Concavity in a coupling for hard-core bosons on a graph of five sites and seven bonds

The bonds ⟨ij⟩ are 1–2, 1–3, 1–4, 2–5, 3–4, 3–5, 4–5. N bosons, at most one to a site, have H = Σ [V nᵢnⱼ − t(bᵢ†bⱼ + bⱼ†bᵢ)]. Bound the lowest eigenvalue E(V) over the whole range given, and at its midpoint the ground-state mean O of dH/dV, which is Σ nᵢnⱼ.
  (a) N = 2; t = 1; −1 ≤ V ≤ 5
  (b) N = 2; t = 2 on 1–2, 2–5, 3–4 and 1 elsewhere; 0 ≤ V ≤ 2
  (c) N = 2; t = 3 on 1–2, 2–5, 3–4 and 1 elsewhere; −5 ≤ V ≤ 1
  (d) N = 2; t = 1; 4 ≤ V ≤ 8

Bounds are rounded outwards (lower ones down, upper ones up). Percentages come from the rounded numbers as printed.

(a) No off-diagonal element is positive, so by Perron–Frobenius some ground state is nonnegative and has every symmetry. Up to the site permutations (1 5) and (3 4), the amplitudes (with their weights) are ψ₁ on 11000 (2), ψ₂ on 10100 (4), ψ₃ on 10001 (1), ψ₄ on 01100 (2), ψ₅ on 00110 (1). The weight w counts the configurations that share an amplitude. H is symmetric for the squared norm Σ wψ², and ⟨H⟩ = Σ wψ(Hψ)/Σ wψ². On the amplitudes, H acts as
  (Hψ)₁ = Vψ₁ − ψ₃ − 2ψ₄
  (Hψ)₂ = (−1 + V)ψ₂ − ψ₃ − ψ₄ − ψ₅
  (Hψ)₃ = −2ψ₁ − 4ψ₂
  (Hψ)₄ = −2ψ₁ − 2ψ₂ − ψ₄
  (Hψ)₅ = −4ψ₂ + Vψ₅

For any positive ψ, the lowest level is a weighted average of the entry-by-entry ratios Hψ/ψ, as the overlap of ψ with that nonnegative ground state shows. So the least ratio is a lower bound (Barta). Barta's bound at the two ends:
  at V = −1, ψ = (32, 45, 49, 39, 46) gives Hψ = (−159, −224, −244, −193, −226) and E ≥ −244/49 ≥ −4.98
  at V = 5, ψ = (22, 18, 48, 57, 10) gives Hψ = (−52, −43, −116, −137, −22) and E ≥ −29/12 ≥ −2.42
A minimum of linear functions is concave, so in between E lies above the chord through these bounds: E ≥ −4.554 + 0.426V, with its left end kept and its slope rounded down.

The trial state (8, 8, 15, 14, 6) gives
  E ≤ [−688 − 1376 − 720 − 1288 − 192 + (128 + 256 + 36)V]/(128 + 256 + 225 + 392 + 36) = (−4264 + 420V)/1037,
so −3.702 ≤ E(2) ≤ −3.3. The midpoint's ground state is a trial state at both ends, so E(midpoint ± s) ≤ E(midpoint) ± sO. Thus (−2.42 + 3.3)/3 ≤ O ≤ (−3.3 + 4.98)/3, or 0.293 ≤ O ≤ 0.560. Numerically (uncertified) E(2) ≈ −3.303 and O ≈ 0.413, so the range is 65% of |O|.

(b) Now
  (Hψ)₁ = Vψ₁ − 2ψ₃ − 2ψ₄
  (Hψ)₂ = (−2 + V)ψ₂ − ψ₃ − 2ψ₄ − ψ₅
  (Hψ)₃ = −4ψ₁ − 4ψ₂
  (Hψ)₄ = −2ψ₁ − 4ψ₂ − 2ψ₄
  (Hψ)₅ = −4ψ₂ + Vψ₅

Barta's bound at the two ends:
  at V = 0, ψ = (19, 25, 28, 32, 16) gives Hψ = (−120, −158, −176, −202, −100) and E ≥ −6.32
  at V = 2, ψ = (17, 20, 28, 34, 11) gives Hψ = (−90, −107, −148, −182, −58) and E ≥ −91/17 ≥ −5.36
The chord gives E ≥ −6.32 + 0.48V.

The trial state (7, 9, 11, 13, 5) gives
  E ≤ [−672 − 2160 − 704 − 1976 − 180 + (98 + 324 + 25)V]/(98 + 324 + 121 + 338 + 25) = (−5692 + 447V)/906,
so −5.840 ≤ E(1) ≤ −5.78. The ends then give (−5.36 + 5.78) ≤ O ≤ (−5.78 + 6.32), or 0.420 ≤ O ≤ 0.540. Numerically E(1) ≈ −5.791 and O ≈ 0.488, so the range is 25% of |O|.

(c) Now
  (Hψ)₁ = Vψ₁ − 3ψ₃ − 2ψ₄
  (Hψ)₂ = (−3 + V)ψ₂ − ψ₃ − 3ψ₄ − ψ₅
  (Hψ)₃ = −6ψ₁ − 4ψ₂
  (Hψ)₄ = −2ψ₁ − 6ψ₂ − 3ψ₄
  (Hψ)₅ = −4ψ₂ + Vψ₅

Barta's bound at the two ends:
  at V = −5, ψ = (29, 55, 34, 45, 33) gives Hψ = (−337, −642, −394, −523, −385) and E ≥ −642/55 ≥ −11.68
  at V = 1, ψ = (21, 31, 32, 46, 14) gives Hψ = (−167, −246, −250, −366, −110) and E ≥ −183/23 ≥ −7.96
The chord gives E ≥ −8.58 + 0.62V.

The trial state (6, 10, 8, 11, 5) gives
  E ≤ [−552 − 3040 − 608 − 2310 − 200 + (72 + 400 + 25)V]/(72 + 400 + 64 + 242 + 25) = (−6710 + 497V)/803,
so −9.820 ≤ E(−2) ≤ −9.59. The ends then give (−7.96 + 9.59)/3 ≤ O ≤ (−9.59 + 11.68)/3, or 0.543 ≤ O ≤ 0.697. Numerically E(−2) ≈ −9.595 and O ≈ 0.624, so the range is 25% of |O|.

(d) Now
  (Hψ)₁ = Vψ₁ − ψ₃ − 2ψ₄
  (Hψ)₂ = (−1 + V)ψ₂ − ψ₃ − ψ₄ − ψ₅
  (Hψ)₃ = −2ψ₁ − 4ψ₂
  (Hψ)₄ = −2ψ₁ − 2ψ₂ − ψ₄
  (Hψ)₅ = −4ψ₂ + Vψ₅

Barta's bound at the two ends:
  at V = 4, ψ = (15, 13, 31, 34, 8) gives Hψ = (−39, −34, −82, −90, −20) and E ≥ −45/17 ≥ −2.65
  at V = 8, ψ = (15, 11, 38, 55, 5) gives Hψ = (−28, −21, −74, −107, −4) and E ≥ −37/19 ≥ −1.95
The chord gives E ≥ −3.35 + 0.175V.

The trial state (5, 4, 12, 15, 2) gives
  E ≤ [−420 − 528 − 312 − 990 − 32 + (50 + 64 + 4)V]/(50 + 64 + 144 + 450 + 4) = (−2282 + 118V)/712,
so −2.300 ≤ E(6) ≤ −2.21. The ends then give (−1.95 + 2.21)/2 ≤ O ≤ (−2.21 + 2.65)/2, or 0.130 ≤ O ≤ 0.220. Numerically E(6) ≈ −2.211 and O ≈ 0.168, so the range is 54% of |O|.